Exactly solvable pieces for the spin-1/2 Heisenberg model on the star lattice with centred triangles, J = (1, 1, 1)

Spins 1/2 sit on the infinite star lattice with centred triangles. Its 2D cell has eight sites (A1 to A6, B1, B2), and A6(0,−1) is A6 shifted by (0,−1) cells. Each cell's 15 bonds form three symmetry classes:
class 1, J₁ = 1: A1–A2, A1–A3, A2–A3, A4–A5, A4–A6, A5–A6 (making triangles)
class 2, J₂ = 1: A1–A6(0,−1), A2–A4, A3–A5(−1,0) (making dimers)
class 3, J₃ = 1: A1–B1, A2–B1, A3–B1, A4–B2, A5–B2, A6–B2 (spokes, making three-arm stars)
H = Σ J Sᵢ·Sⱼ counts each bond once, with ħ = 1. Bound the ground-state energy per site, e.

Decimal bounds are rounded outwards (lower ones down, upper ones up). Gaps and percentages come from the printed numbers.

Let cₖ be the mean of ⟨S·S⟩ over class k. The classes have 3/4, 3/8 and 3/4 bonds per site, so e = (3/4)c₁ + (3/8)c₂ + (3/4)c₃. An operator inequality on a small piece, averaged over its symmetry copies, constrains c₁, c₂ and c₃ in any state. Minimizing e under such constraints gives a lower bound. A piece's sites are numbered as listed, and a sum of spins shares its letter with its quantum number.

Single bonds allow −3/4 ≤ c₁, c₂, c₃ ≤ 1/4, so e ≥ −45/32, with the optimum c = (−3/4, −3/4, −3/4).

Stars.
(a) On the three-arm star {B1, A1, A2, A3}, K = S₂+S₃+S₄ and T = S₁+K give S₁·K = (1/2)T(T+1) − (1/2)K(K+1) − 3/8, with minimum −5/4 at (K, T) = (3/2, 1) (next −3/4 at (1/2, 0), then 1/4 at (1/2, 1)). Its three bonds of class 3 give 3c₃ ≥ −5/4, which the last optimum's −9/4 violates.
(b) On the four-arm star {A1, A2, A3, B1, A6(0,−1)}, K = S₂+S₃+S₄+S₅ and T = S₁+K give S₁·K = (1/2)T(T+1) − (1/2)K(K+1) − 3/8, with minimum −3/2 at (K, T) = (2, 3/2) (next −1 at (1, 1/2), then 0 at (0, 1/2)). Its bonds 1–2, 1–3 (class 1), 1–5 (class 2) and 1–4 (class 3) give 2c₁ + c₂ + c₃ ≥ −3/2, which the last optimum's −3 violates.
By (a) and (b), e = (1/8)(3c₃) + (3/8)(2c₁ + c₂ + c₃) ≥ −5/32 − 9/16 = −23/32, now at c = (−5/12, −1/4, −5/12).

Simplices.
(c) On the triangle {A1, A3, B1}, T = S₁+S₂+S₃ gives S₁·S₂ + S₁·S₃ + S₂·S₃ = (1/2)T(T+1) − 9/8, with minimum −3/4 at T = 1/2 (next 3/4 at 3/2). Its bonds 1–2 (class 1) and 1–3, 2–3 (class 3) give c₁ + 2c₃ ≥ −3/4, which the last optimum's −5/4 violates.
By c₂ ≥ −3/4, (b) and (c), e = (1/8)c₂ + (1/4)(2c₁ + c₂ + c₃) + (1/4)(c₁ + 2c₃) ≥ −3/32 − 3/8 − 3/16 = −21/32, now at c = (−1/4, −3/4, −1/4).

Complete multipartite pieces gain nothing, as c = (−1/4, −3/4, −1/4) still satisfies the one inequality kept for these pieces: 2c₁ + 2c₃ ≥ −2, from equal weights on the square {A1, A2, A3, B1} (opposite corners first).

Pieces with weighted inner bonds.
(d) On the tailed triangle {A1, A6(0,−1), A2, B1}, K = S₃+S₄, L = S₂+K and T = S₁+L give 2S₁·L + S₃·S₄ = T(T+1) − L(L+1) + (1/2)K(K+1) − 3/2, with minimum −9/4 at (K, L, T) = (0, 1/2, 0) and (1, 3/2, 1) (next −5/4 at (1, 1/2, 0)). Its bonds 1–3 (class 1), 1–2 (class 2) and 1–4, 3–4 (class 3), counted with their weights, give 2c₁ + 2c₂ + 3c₃ ≥ −9/4, which the last optimum's −11/4 violates.
(e) On the tetrahedron {B1, A1, A2, A3}, K = S₂+S₃+S₄ and T = S₁+K give 3S₁·K + S₂·S₃ + S₂·S₄ + S₃·S₄ = (3/2)T(T+1) − K(K+1) − 9/4, with minimum −3 at (K, T) = (1/2, 0) and (3/2, 1) (next 0 at (1/2, 1), then 3 at (3/2, 2)). Its bonds 2–3, 2–4, 3–4 (class 1) and 1–2, 1–3, 1–4 (class 3), counted with their weights, give 3c₁ + 9c₃ ≥ −3, which the last optimum's −3 just meets.
(f) On the 5-site piece {A1, A6(0,−1), A2, A3, B1}, K = S₃+S₄+S₅, L = S₂+K and T = S₁+L give 3S₁·L + S₃·S₄ + S₃·S₅ + S₄·S₅ = (3/2)T(T+1) − (3/2)L(L+1) + (1/2)K(K+1) − 9/4, with minimum −15/4 at (K, L, T) = (1/2, 1, 1/2) and (3/2, 2, 3/2) (next −9/4 at (3/2, 1, 1/2)). Its bonds 1–3, 1–4, 3–4 (class 1), 1–2 (class 2) and 1–5, 3–5, 4–5 (class 3), counted with their weights, give 7c₁ + 3c₂ + 5c₃ ≥ −15/4, which the last optimum's −21/4 violates.
By (d), (e) and (f), e = (3/46)(2c₁ + 2c₂ + 3c₃) + (3/184)(3c₁ + 9c₃) + (15/184)(7c₁ + 3c₂ + 5c₃) ≥ −27/184 − 9/184 − 225/736 = −369/736, now at c = (−5/92, −55/92, −29/92).

Trial states give upper bounds.
Put A3, A4, A6 and B1 down and A1, A2, A5 and B2 up in every cell. Then 4 of 6, 3 of 3 and 4 of 6 bonds are antiparallel, so c = (−1/12, −1/4, −1/12) and e ≤ −7/32 = −0.21875.
On each antiparallel bond, with i up and j down, now apply exp(−2iθ SˣᵢSʸⱼ), and write s = sin θ, u = cos θ. These gates commute, and a partner of spin S shortens a site's mean spin by u^(2S). Summing 2S over a site's partners gives m = 3 (A1, A2, A3, A4, A5, A6) and 2 (B1, B2). With g = uᵐ⁻¹, a gated bond's ⟨S·S⟩ is multiplied by gᵢgⱼ + s(gᵢ + gⱼ), and any other's by u^(2S) for each partner that its ends don't share:
  c₁ = (1/12)u² − (1/6)u⁴ − (1/3)su²
  c₂ = −(1/4)u⁴ − (1/2)su²
  c₃ = (1/12)u − (1/6)u³ − (1/6)su − (1/6)su²
At s = 0.42, c ≈ (−0.15972, −0.34254, −0.17012) and e ≤ −0.3758.
Or isolate the bonds {A1, A2}, {A3, B1}, {A4, A5} and {A6, B2}, repeated in every cell. Rotation-averaged ground states make all other bonds vanish. So e ≤ (−4 × 3/4)/8 = −3/8 = −0.375.

Each row keeps the pieces above it, except in the last column. Gaps run from the exact fractions above to the −0.3758 of the gated state, relative to its magnitude.
pieces added | inequalities kept for these pieces (the strongest for each left side) | e ≥ | gap | e ≥ from these and single bonds
single bonds | 6 | −1.4063 | 274% | −1.4063
stars | 9 | −0.7188 | 91% | −0.7188
simplices | 3 | −0.6563 | 75% | −0.6563
complete multipartite pieces | 1 | −0.6563 | 75% | −1.0313
pieces with weighted inner bonds | 30 | −0.5014 | 33% | −0.5014
The last column also rests on:
  3c₁ ≥ −3/4, from equal weights on the triangle {A1, A2, A3}
  for simplices, e = (3/8)c₂ + (1/8)(3c₁) + (3/8)(c₁ + 2c₃) ≥ −9/32 − 3/32 − 9/32 = −21/32
  for complete multipartite pieces, e = (3/8)c₂ + (3/8)(2c₁ + 2c₃) ≥ −9/32 − 3/4 = −33/32
Of the inequalities kept in all rows together, 35 aren't printed above, as no bound in the table needs them.

So −0.5014 ≤ e ≤ −0.3758. The gated state leaves slack 0.7351 in (d), 0.9898 in (e) and 0.7537 in (f). Multiplied by 3/46, 3/184 and 15/184, that is 38%, 13% and 49% of the gap of 0.1256. With e ≤ −0.3758, single bonds and the lettered inequalities force c₁ ≥ −0.685; c₃ ≥ −0.417.

Varying J₃ alone also uses:
  5c₁ + 2c₂ ≥ −9/4, from weights 2 (1–2, 1–3, 1–4) and 1 (3–4) on the tailed triangle {A1, A6(0,−1), A2, A3}
The bound is then a broken line:
J₃ | optimal c | e ≥
0 to 5/7 | (−3/20, −3/4, −9/100) | −63/160 − (27/400)J₃
5/7 to 13/16 | (−3/44, −3/4, −9/44) | −117/352 − (27/176)J₃
13/16 to 2 | (−5/92, −55/92, −29/92) | −195/736 − (87/368)J₃